Adsorbed layer on the rectangular lattice, with a hard core, V₃, V₄ and V₆

The infinite rectangular lattice consists of the integer points (x, y), with metric R² = x² + 2y². Each site has an occupation n = 0 or 1, and H = Σ V nᵢnⱼ, counting each pair once, with couplings labelled by symmetry class. No two particles may form a pair of class 1 or 2. The particles model adatoms on the hollow sites of an fcc(110) face, ignoring any lower symmetry of the substrate.

class | R² | example | pairs per site
1 | 1 | (0,0) to (1,0) | 1
2 | 2 | (0,0) to (0,1) | 1
3 | 3 | (0,0) to (1,1) | 2
4 | 4 | (0,0) to (2,0) | 1
6 | 8 | (0,0) to (0,2) | 1

Bound the least energy per site E₀ at each coverage θ from 0 to close packing, for (V₃, V₄, V₆) = (5, −3, 3), (3, 1, −2), (20, 7, 4), (8, 1, 2), (1, 1, 1) and (−4, 4, 1).

With spatial averages θ = ⟨n⟩ and P = ⟨nᵢnⱼ⟩, the energy per site is E = 2V₃P₃ + V₄P₄ + V₆P₆. An inequality that holds in every state of a small cluster can be averaged over all the cluster's symmetry images. That makes it a linear constraint on these moments in any configuration, periodic or not. Below, a, b, c, … are the values on a cluster's sites, in order, and brackets give the classes of their pairs. Coexisting domains of two structures attain the chord between their points (θ, E). Kanamori's method proves a chord to be E₀ by writing E minus the chord as a sum of nonnegative terms.

For (5, −3, 3), E = 10P₃ − 3P₄ + 3P₆. A search of periodic cells suggests these structures, with moments (θ, P₃, P₄, P₆):
I: the empty lattice; (0, 0, 0, 0); E = 0
II: particles only where 2x + y ≡ 0 mod 4 (4-site cell); (1/4, 0, 1/4, 0); E = −3/4
III: particles only where 3x + 2y ≡ 0, 1 mod 6 (6-site cell); (1/3, 1/6, 1/3, 0); E = 2/3
IV: particles only where x + y ≡ 0 mod 2 (2-site cell); (1/2, 1/2, 1/2, 1/2); E = 5

On the pair a (0,0), b (2,0) [in class 4], L₁ = ⟨b(1−a)⟩ = θ − P₄ ≥ 0.
Chord I–II is exact, as E + 3θ = 3L₁ + 10P₃ + 3P₆ ≥ 0.
On the rectangle a (0,0), b (1,0), c (0,1), d (1,1) [ab, ac, bd, cd excluded; ad, bc in class 3], the integer N = a+b+c+d has ⟨N⟩ = 4θ and ⟨N²⟩ = 4θ + 4P₃, so (N−1)(N−2) ≥ 0 gives L₂ = 1 − 4θ + 2P₃ ≥ 0.
Chord II–III is exact, as E − (17θ − 5) = 3L₁ + 5L₂ + 3P₆ ≥ 0.
On (0,0), (1,1), (0,2) [ab, bc in 3; ac in 6], (a−b+c)(a−b+c−1) ≥ 0 gives L₃ = θ − 2P₃ + P₆ ≥ 0.
Chord III–IV is exact, as E − (26θ − 8) = 3L₁ + 8L₂ + 3L₃ ≥ 0.
On (0,0), (1,1) [in class 3], L₄ = ⟨b(1−a)⟩ = θ − P₃ ≥ 0.
Also 1/2 − θ = (1/2)L₂ + L₄, so IV is close-packed.

So at chemical potential μ the ground state has θ = 1/4 for −3 < μ < 17 and θ = 1/3 for 17 < μ < 26. A linear program at fixed θ also bounds E₀, starting from the range that the one-site moment leaves each term alone (Fréchet's inequalities). The table gives its bound at the θ of II, III and IV as larger clusters are admitted, and the worst gap there, relative to |E| = 5 of IV.

θ | 1/4 | 1/3 | 1/2 | gap
each term alone (Fréchet) | −3/4 | −1 | −3/2 | 130%
plus L on ≤ 3 sites | −3/4 | −1 | −3/2 | 130%
plus L on ≤ 4 sites | −3/4 | 2/3 | 5 | 0

For (3, 1, −2), E = 6P₃ + P₄ − 2P₆. The candidates are:
I: θ = 0, E = 0
V: particles only where x + 2y ≡ 0 mod 4 (4-site cell); (1/4, 0, 0, 1/4); E = −1/2
VI: particles only where 2x + 3y ≡ 0, 1 mod 6 (6-site cell); (1/3, 1/6, 0, 1/3); E = 1/3
IV: θ = 1/2, E = 5/2

On (0,0), (0,2) [in class 6], L₅ = ⟨b(1−a)⟩ = θ − P₆ ≥ 0.
Chord I–V is exact, as E + 2θ = 2L₅ + 6P₃ + P₄ ≥ 0.
Chord V–VI is exact, as E − (10θ − 3) = 3L₂ + 2L₅ + P₄ ≥ 0.
On (0,0), (2,0), (1,1) [ac, bc in 3; ab in 4], (a+b−c)(a+b−c−1) ≥ 0 gives L₆ = θ − 2P₃ + P₄ ≥ 0.
Chord VI–IV is exact, as E − (13θ − 4) = 4L₂ + 2L₅ + L₆ ≥ 0.
So θ = 1/4 for −2 < μ < 10 and θ = 1/3 for 10 < μ < 13. At θ = 1/2 the linear program's bound, with Fréchet's inequalities always kept, drops from 5/2 to −1 without L₂ and 2 without L₆. No other single L matters there.

For (20, 7, 4), E = 40P₃ + 7P₄ + 4P₆. The candidates are:
I: θ = 0, E = 0
VII: particles only where 2x − y ≡ 0 mod 5 (5-site cell); (1/5, 0, 0, 0); E = 0
V: θ = 1/4, E = 1
VIII: particles only where x − y ≡ 0 mod 3 (3-site cell); (1/3, 1/6, 0, 0); E = 20/3
IV: θ = 1/2, E = 51/2

Chord I–VII is exact, as E = 40P₃ + 7P₄ + 4P₆ ≥ 0.
On a (0,−1), b (−1,0), c (0,0), d (1,0), e (0,1) [ac, bc, cd, ce excluded; ab, ad, be, de in 3; bd in 4; ae in 6], N = a+b+c+d+e has ⟨N⟩ = 5θ and ⟨N²⟩ = 5θ + 8P₃ + 2P₄ + 2P₆, so (N−1)(N−2) ≥ 0 gives L₇ = 1 − 5θ + 4P₃ + P₄ + P₆ ≥ 0.
Chord VII–V is exact, as E − (20θ − 4) = 4L₇ + 24P₃ + 3P₄ ≥ 0.
Chord V–VIII is exact, as E − (68θ − 16) = 12L₂ + 4L₇ + 3P₄ ≥ 0.
Chord VIII–IV is exact, as E − (113θ − 31) = 31L₂ + 4L₃ + 7L₆ ≥ 0.
So θ = 1/5 for 0 < μ < 20, θ = 1/4 for 20 < μ < 68 and θ = 1/3 for 68 < μ < 113. At θ = 1/2 the linear program's bound drops from 51/2 to 21/2 without L₂, 47/2 without L₃ and 22 without L₆. No other single L matters there.

For (8, 1, 2), E = 16P₃ + P₄ + 2P₆. The candidates are:
I: θ = 0, E = 0
VII: θ = 1/5, E = 0
II: θ = 1/4, E = 1/4
VIII: θ = 1/3, E = 8/3
IV: θ = 1/2, E = 19/2

Chord I–VII is exact, as E = 16P₃ + P₄ + 2P₆ ≥ 0.
Chord VII–II is exact, as E − (5θ − 1) = L₇ + 12P₃ + P₆ ≥ 0.
Chord II–VIII is exact, as E − (29θ − 7) = 6L₂ + L₇ + P₆ ≥ 0.
Chord VIII–IV is exact, as E − (41θ − 11) = 11L₂ + 2L₃ + L₆ ≥ 0.
So θ = 1/5 for 0 < μ < 5, θ = 1/4 for 5 < μ < 29 and θ = 1/3 for 29 < μ < 41. At θ = 1/2 the linear program's bound drops from 19/2 to 7/2 without L₂, 17/2 without L₃ and 9 without L₆. No other single L matters there.

For (1, 1, 1), E = 2P₃ + P₄ + P₆. The candidates are:
I: θ = 0, E = 0
VII: θ = 1/5, E = 0
VIII: θ = 1/3, E = 1/3
IV: θ = 1/2, E = 2

Chord I–VII is exact, as E = 2P₃ + P₄ + P₆ ≥ 0.
Chord VII–VIII is exact, as E − ((5/2)θ − 1/2) = (1/2)L₇ + (1/2)P₄ + (1/2)P₆ ≥ 0.
Chord VIII–IV is exact, as E − (10θ − 3) = 3L₂ + L₃ + L₆ ≥ 0.
So θ = 1/5 for 0 < μ < 5/2 and θ = 1/3 for 5/2 < μ < 10. At θ = 1/2 the linear program's bound drops from 2 to 7/8 without L₂, 3/2 without L₃ and 3/2 without L₆. No other single L matters there.

For (−4, 4, 1), E = −8P₃ + 4P₄ + P₆. The candidates are:
I: θ = 0, E = 0
VIII: θ = 1/3, E = −4/3
IV: θ = 1/2, E = −3/2

Chord I–VIII is exact, as E + 4θ = L₃ + 3L₆ + P₄ ≥ 0.
Chord VIII–IV is exact, as E − (−θ − 1) = L₂ + L₃ + 4L₆ ≥ 0.
So θ = 1/3 for −4 < μ < −1. At θ = 1/2 the linear program's bound drops from −3/2 to −15/8 without L₂, −2 without L₃ and −7/2 without L₆. No other single L matters there.

The searches whose results were kept took 0.01 s, with candidate clusters and inequalities already listed.